Where Temple's bound loses for ¹Σ⁺, ³Σ⁺ and ³Π in BeHeH⁵⁺ (line with spacings R and 3R/2, R = 1 bohr)

Two electrons move in the continuum around fixed nuclei: He, H and Be lie on a line in that order, with spacings R and 3R/2, where R = 1. In atomic units Ĥ = h₁ + h₂ + 1/r₁₂, with h = −∇²/2 − 2/r_He − 1/r_H − 4/r_Be. Energies omit the nuclear repulsion, 2/1 + 4/1.5 + 8/2.5 ≈ 7.867. The point group is C∞v, of whose rotations about the z axis only multiples of 45° are used to sort the states. In each of the sectors ¹Σ⁺ (totally symmetric), ³Σ⁺ and ³Π (transforming like x), the levels are E₀ ≤ E₁ ≤ …, with each multiplet counted once. How is a trial function's residual spread over kinetic energy, and what does weighting it gain?

Bounds are rounded outwards (lower ones and ρ down, upper ones up), and gaps and percentages come from the printed numbers. Gaps, w and w·m are rounded up, and shares of ‖r‖² down.

Certified lower bounds on the levels of h include −9.474 (1σ), −4.928 (2σ), −3.825 (3σ), −3.414 (1π), −3.068 (4σ), −2.532 (2π) and −1.811 (3π). Their sums bound the levels of Ĥ, as the repulsion is positive. Bazley's projection, 1/r₁₂ ≥ (Q r₁₂ Q)⁻¹ with Q spanned by the pairs of 36 orbitals, restores part of it:

sector | some low configurations without repulsion | Bazley's E₀ ≥ | Bazley's E₁ ≥
¹Σ⁺ | (1σ)² −18.948, 1σ 2σ −14.402, 1σ 3σ −13.299 | −16.827 | −13.869
³Σ⁺ | 1σ 2σ −14.402, 1σ 3σ −13.299, 1σ 4σ −12.542 | −13.882 | −12.598
³Π | 1σ 1π −12.888, 1σ 2π −12.006, 1σ 3π −11.285 | −12.083 | −11.472

For a normalized ψ of K symmetrized correlated Gaussians, λ = ⟨Ĥ⟩ is an upper bound and r = (Ĥ − λ)ψ is the residual. If λ < ρ ≤ E₁, then (Ĥ − E₀)(Ĥ − ρ) ≥ 0, which gives Temple's E₀ ≥ λ − ‖r‖²/(ρ − λ). Even with half its kinetic energy, h is certified to stay above −19.7. So with T the electrons' kinetic energy and any s > 0, Ĥ + c ≥ (T + s)/2 for c = 39.4 + s/2. Dividing the product by Ĥ + c discounts the residual's short wavelengths, and gives the weighted bound E₀ ≥ λ − μ(ρ + c)/(ρ − λ) for a certified μ ≥ 2⟨r|(T + s)⁻¹|r⟩. Both norms are rounded up far enough to cover the rounding of λ.

Both norms come from m(t) = ⟨r|exp(−tT)|r⟩, in which kinetic energies above about 1/t are damped: ‖r‖² = m(0), and μ must be at least 2∫exp(−st)m(t)dt over t > 0. That integrand is convex, so trapezoids overestimate it, and any μ ≥ Σ w·m will do. The weight w is exp(−st) times the lengths of the intervals beside t, with 2/s for the unbounded one. Each sector's first table has m for several bases, and that sum for the largest, all rounded up. Its second compares some smaller bases' gaps with their error, estimated by the height δ of their λ above the best one.

¹Σ⁺ has ρ = −13.869, s = 10 and c = 44.4:

t | m, K = 8 | m, K = 32 | m, K = 128 | w | w·m
0 | 39.7 | 7.04 | 1.29 | 2.00×10⁻⁷ | 2.58×10⁻⁷
2×10⁻⁷ | not computed | not computed | 0.137 | 1.00×10⁻⁶ | 1.37×10⁻⁷
1×10⁻⁶ | not computed | not computed | 0.0243 | 4.80×10⁻⁶ | 1.17×10⁻⁷
5×10⁻⁶ | not computed | 1.15 | 0.00594 | 1.90×10⁻⁵ | 1.13×10⁻⁷
2×10⁻⁵ | not computed | 0.411 | 0.00198 | 9.50×10⁻⁵ | 1.89×10⁻⁷
0.0001 | 9.47 | 0.126 | 0.000611 | 0.000480 | 2.94×10⁻⁷
0.0005 | 2.17 | 0.0310 | 0.000154 | 0.00190 | 2.93×10⁻⁷
0.002 | 0.645 | 0.00931 | 4.04×10⁻⁵ | 0.00932 | 3.77×10⁻⁷
0.01 | 0.117 | 0.00230 | 7.02×10⁻⁶ | 0.0435 | 3.06×10⁻⁷
0.05 | 0.0233 | 0.000324 | 9.59×10⁻⁷ | 0.116 | 1.12×10⁻⁷
0.2 | 0.00465 | 4.86×10⁻⁵ | 1.51×10⁻⁷ | 0.0474 | 7.16×10⁻⁹

The sum is at most 2.21×10⁻⁶. With μ = 2.21×10⁻⁶ and λ = −16.6076461 the gap is 2.21×10⁻⁶·30.531/2.7386461 ≤ 0.0000247, against Temple's 1.29/2.7386461 ≤ 0.472. So E₀ ∈ [−16.6076708, −16.6076461].

K | λ | δ | ‖r‖² | μ | Temple gap/δ | weighted gap/δ
2 | −16.264 | 0.344 | 119 | 0.713 | 144 | 26
4 | −16.514 | 0.0936 | 83.2 | 0.202 | 336 | 25
8 | −16.595 | 0.0126 | 39.7 | 0.0268 | 1156 | 24
16 | −16.6058 | 0.00185 | 17.7 | 0.00363 | 3496 | 22
32 | −16.60746 | 0.000186 | 7.04 | 0.000443 | 13821 | 27

³Σ⁺ has ρ = −12.598, s = 10 and c = 44.4:

t | m, K = 16 | m, K = 64 | m, K = 256 | w | w·m
0 | 26.0 | 4.56 | 0.881 | 2.00×10⁻⁷ | 1.77×10⁻⁷
2×10⁻⁷ | not computed | not computed | 0.130 | 1.00×10⁻⁶ | 1.30×10⁻⁷
1×10⁻⁶ | not computed | not computed | 0.0263 | 4.80×10⁻⁶ | 1.27×10⁻⁷
5×10⁻⁶ | not computed | 0.846 | 0.00606 | 1.90×10⁻⁵ | 1.16×10⁻⁷
2×10⁻⁵ | not computed | 0.327 | 0.00206 | 9.50×10⁻⁵ | 1.96×10⁻⁷
0.0001 | 7.46 | 0.107 | 0.000636 | 0.000480 | 3.06×10⁻⁷
0.0005 | 2.44 | 0.0309 | 0.000227 | 0.00190 | 4.32×10⁻⁷
0.002 | 0.872 | 0.00900 | 8.88×10⁻⁵ | 0.00932 | 8.28×10⁻⁷
0.01 | 0.173 | 0.00184 | 2.31×10⁻⁵ | 0.0435 | 1.01×10⁻⁶
0.05 | 0.0253 | 0.000313 | 3.10×10⁻⁶ | 0.116 | 3.60×10⁻⁷
0.2 | 0.00421 | 4.40×10⁻⁵ | 3.30×10⁻⁷ | 0.0474 | 1.57×10⁻⁸

The sum is at most 3.70×10⁻⁶. With μ = 3.70×10⁻⁶ and λ = −13.8772546 the gap is 3.70×10⁻⁶·31.802/1.2792546 ≤ 0.0000920, against Temple's 0.881/1.2792546 ≤ 0.689. So E₀ ∈ [−13.8773466, −13.8772546].

K | λ | δ | ‖r‖² | μ | Temple gap/δ | weighted gap/δ
2 | −13.331 | 0.546 | 77.0 | 0.708 | 192 | 56
4 | −13.681 | 0.196 | 56.2 | 0.265 | 265 | 40
8 | −13.814 | 0.0633 | 38.5 | 0.0969 | 500 | 40
16 | −13.863 | 0.0143 | 26.0 | 0.0297 | 1437 | 52
32 | −13.8754 | 0.00185 | 10.5 | 0.00388 | 4443 | 52

³Π has ρ = −11.472, s = 10 and c = 44.4 (its Gaussians also reach ³Φ, which Bazley's bound puts above −10.654):

t | m, K = 16 | m, K = 64 | m, K = 256 | w | w·m
0 | 17.3 | 3.81 | 1.15 | 1.00×10⁻⁶ | 1.15×10⁻⁶
1×10⁻⁶ | not computed | not computed | 0.0648 | 5.00×10⁻⁶ | 3.24×10⁻⁷
5×10⁻⁶ | not computed | 0.516 | 0.0171 | 1.90×10⁻⁵ | 3.25×10⁻⁷
2×10⁻⁵ | not computed | 0.175 | 0.00657 | 9.50×10⁻⁵ | 6.25×10⁻⁷
0.0001 | 2.77 | 0.0589 | 0.00237 | 0.000480 | 1.14×10⁻⁶
0.0005 | 0.902 | 0.0198 | 0.000839 | 0.00190 | 1.60×10⁻⁶
0.002 | 0.311 | 0.00726 | 0.000330 | 0.00932 | 3.08×10⁻⁶
0.01 | 0.0836 | 0.00209 | 0.000102 | 0.0435 | 4.44×10⁻⁶
0.05 | 0.0190 | 0.000381 | 2.20×10⁻⁵ | 0.116 | 2.56×10⁻⁶
0.2 | 0.00326 | 5.04×10⁻⁵ | 3.43×10⁻⁶ | 0.0474 | 1.63×10⁻⁷

The sum is at most 1.55×10⁻⁵. With μ = 1.55×10⁻⁵ and λ = −12.065823 the gap is 1.55×10⁻⁵·32.928/0.593823 ≤ 0.000860, against Temple's 1.15/0.593823 ≤ 1.94. So E₀ ∈ [−12.066683, −12.065823].

K | λ | δ | ‖r‖² | μ | Temple gap/δ | weighted gap/δ
2 | −11.700 | 0.366 | 72.4 | 0.538 | 868 | 212
4 | −11.943 | 0.123 | 52.2 | 0.162 | 901 | 92
8 | −12.028 | 0.0378 | 27.6 | 0.0461 | 1313 | 72

At most 2.72 m(t) of ‖r‖² can lie at kinetic energies T < 1/t, so the rest lies higher. That share is shown for the largest basis, using a lower bound on its ‖r‖². The table also gives the factors by which the error and the two norms fall as K grows, and the enclosure's width relative to the ionization energy (the ion's ground energy, from a separate trial function, less this level's upper bound: −9.473 + 16.607 = 7.134 for ¹Σ⁺, −9.473 + 13.877 = 4.404 for ³Σ⁺, −9.473 + 12.065 = 2.592 for ³Π).

sector | share of ‖r‖² | K | δ falls by | μ by | ‖r‖² by | width | seconds for the largest basis
¹Σ⁺ | 1 − 2.72·0.137/1.28 ≥ 70% at T > 5000000 | 8 → 32 | 68 | 60 | 5.6 | 0.00035% | 6.3
³Σ⁺ | 1 − 2.72·0.0263/0.880 ≥ 91% at T > 1000000 | 8 → 32 | 34 | 25 | 3.7 | 0.0021% | 23
³Π | 1 − 2.72·0.0648/1.14 ≥ 84% at T > 1000000 | 2 → 8 | 9.7 | 12 | 2.6 | 0.033% | 40